Cutting a C₁₀H₁₀ anion with one square into fragments: lower bounds in the Hubbard model

The neutral parent is C₁₀H₁₀, with the SMILES C=CC(C=C)=C1C=CC1=C. Its 10 carbons, numbered in that order, have one π orbital each, and the 10 bonds are 1–2–3–4–5, 6–7–8–9–10, 3–6 and 6–9. The Hamiltonian is H = −t Σ hᵢⱼ + U Σ nᵢ↑nᵢ↓, where hᵢⱼ = Σσ (c†ᵢσ cⱼσ + h.c.) hops along a bond. Here t = 1 and U = 4, so energies are in units of t.

We bound E₀, the lowest energy of this finite lattice model with 11 π electrons, using interacting pieces of at most six atoms.

Bounds are rounded outwards (lower ones down, upper ones up). Gaps and percentages come from the printed numbers.

From above, the best determinant found gives −1.381 and a Lanczos vector of spin 1/2 over 52,920 determinants gives E₀ ≤ −2.637, with a hopping energy of −9.56. For a lower bound, put xᵢ = nᵢ − 1 and qᵢ = xᵢ²/2. Since Σxᵢ = 1, the on-site terms equal 4Σqᵢ + 2, and any multiple μ(Σxᵢ − 1) can be subtracted. If H is cut into pieces, E₀ is at least the sum of their lowest eigenvalues, each taken over all electron numbers N and spins S (Anderson's bound).

Start with the squares with linking pieces. A linking piece is a bond that those rings miss, with its neighbours if that makes at most six. Each term is shared equally among those of the five pieces that contain it. Here μ = 1.2, which leaves a constant of 3.2. Like pieces share a row.

piece | how many | N, S | energy ≥
−h₁₂ − (1/3)(h₂₃ + h₃₄ + h₃₆) + 4q₁ + (4/3)(q₂ + q₃ + q₄) + 0.8q₆ − 1.2x₁ − 0.4(x₂ + x₃ + x₄) − 0.24x₆ | 2 | 6, 0 | −1.644
−(1/3)(h₂₃ + h₃₄ + h₃₆ + h₆₉) − 0.5h₆₇ + (4/3)(q₂ + q₃ + q₄ + q₉) + 0.8q₆ + 2q₇ − 0.4(x₂ + x₃ + x₄ + x₉) − 0.24x₆ − 0.6x₇ | 1 | 7, 1/2 | −1.167
−0.5(h₆₇ + h₈₉) − (1/3)h₆₉ − h₇₈ + 0.8q₆ + 2(q₇ + q₈) + (4/3)q₉ − 0.24x₆ − 0.6(x₇ + x₈) − 0.4x₉ | 1 | 4, 0 | −1.675
−(1/3)h₆₉ − 0.5h₈₉ − h₉,₁₀ + 0.8q₆ + 2q₈ + (4/3)q₉ + 4q₁₀ − 0.24x₆ − 0.6x₈ − 0.4x₉ − 1.2x₁₀ | 1 | 4, 1 | −1.332

So E₀ ≥ 3.2 − 2×1.644 − 1.167 − 1.675 − 1.332 = −4.262. The pieces' ground states disagree: ⟨h₆₇⟩ is 0.47 in {6, 7, 8, 9} but 1.36 in {2, 3, 4, 6, 7, 9} (the symmetry-averaged trial state has 0.86), and ⟨q₆⟩ is 0.031 in {6, 8, 9, 10} but 0.218 in {2, 3, 4, 5, 6} (the trial state has 0.166). Moving a little of a term to the piece where it contributes the higher energy raises the sum.

The next table tunes the shares, then adds a free-electron piece that spans the whole graph (its minimum is −Σ|one-electron levels|), and then lets overlapping pieces trade terms Sᵢ·Sⱼ, xᵢxⱼ and longer hops that cancel in the sum. Each entry has its own tuned μ. A piece that lies inside a larger one is dropped.

pieces | how many | atoms in each | equal | tuned | free piece | trades | gap/hopping energy | seconds
bonds | 10 | 2 | −8.729 | −8.606 | −5.473 | −5.473 | 30% | 2.1
stars (an atom and its neighbours) | 7 | 3–4 | −4.468 | −3.928 | −3.867 | −3.747 | 12% | 2.5
connected triples | 13 | 3 | −5.521 | −4.824 | −4.309 | −4.120 | 16% | 3.9
squares with linking pieces | 5 | 4–6 | −4.257 | −3.306 | −3.306 | −3.129 | 5.1% | 13
connected sets of four | 17 | 4 | −5.228 | −3.434 | −3.434 | −3.271 | 6.6% | 12
bonds with all their neighbours | 4 | 5–6 | −4.041 | −2.944 | −2.944 | −2.837 | 2.1% | 19

For the bonds with all their neighbours, the three steps remove 78%, 0% and 8% of the equal shares' gap.

Here is a whole certificate on the bonds with all their neighbours, with the shares from the column “tuned” rounded. Here μ = 1.2, which leaves a constant of 3.2. One piece is left with no terms. Copies are images under the symmetry (1↔5, 2↔4). A piece's slack is its mean in the symmetry-averaged trial state less its bound.

piece | copies | N, S | energy ≥ | slack
−h₁₂ − 0.8h₂₃ − 0.2h₃₄ − 0.3h₃₆ + 4q₁ + 3.7q₂ + 1.7q₃ + 0.3q₄ + 0.4q₆ − 1.2(x₁ + x₂) − 0.5x₃ − 0.1x₆ | 2 | 5, 1/2 | −1.579 | 0.118
−0.4h₃₆ − (h₆₇ + h₆₉ + h₇₈ + h₈₉ + h₉,₁₀) + 0.6q₃ + 3.2q₆ + 4(q₇ + q₈ + q₉ + q₁₀) − 0.2x₃ − x₆ − 1.2(x₇ + x₈ + x₉ + x₁₀) | 1 | 7, 1/2 | −3.007 | 0.092

So E₀ ≥ 3.2 − 2×1.579 − 3.007 = −2.965. The slacks of all copies add up to 0.328, which is this certificate's gap, and 72% of that lies in the piece on {1, 2, 3, 4, 6} and its image. The best entry in the table of all the cuts gives −2.837 ≤ E₀ ≤ −2.637.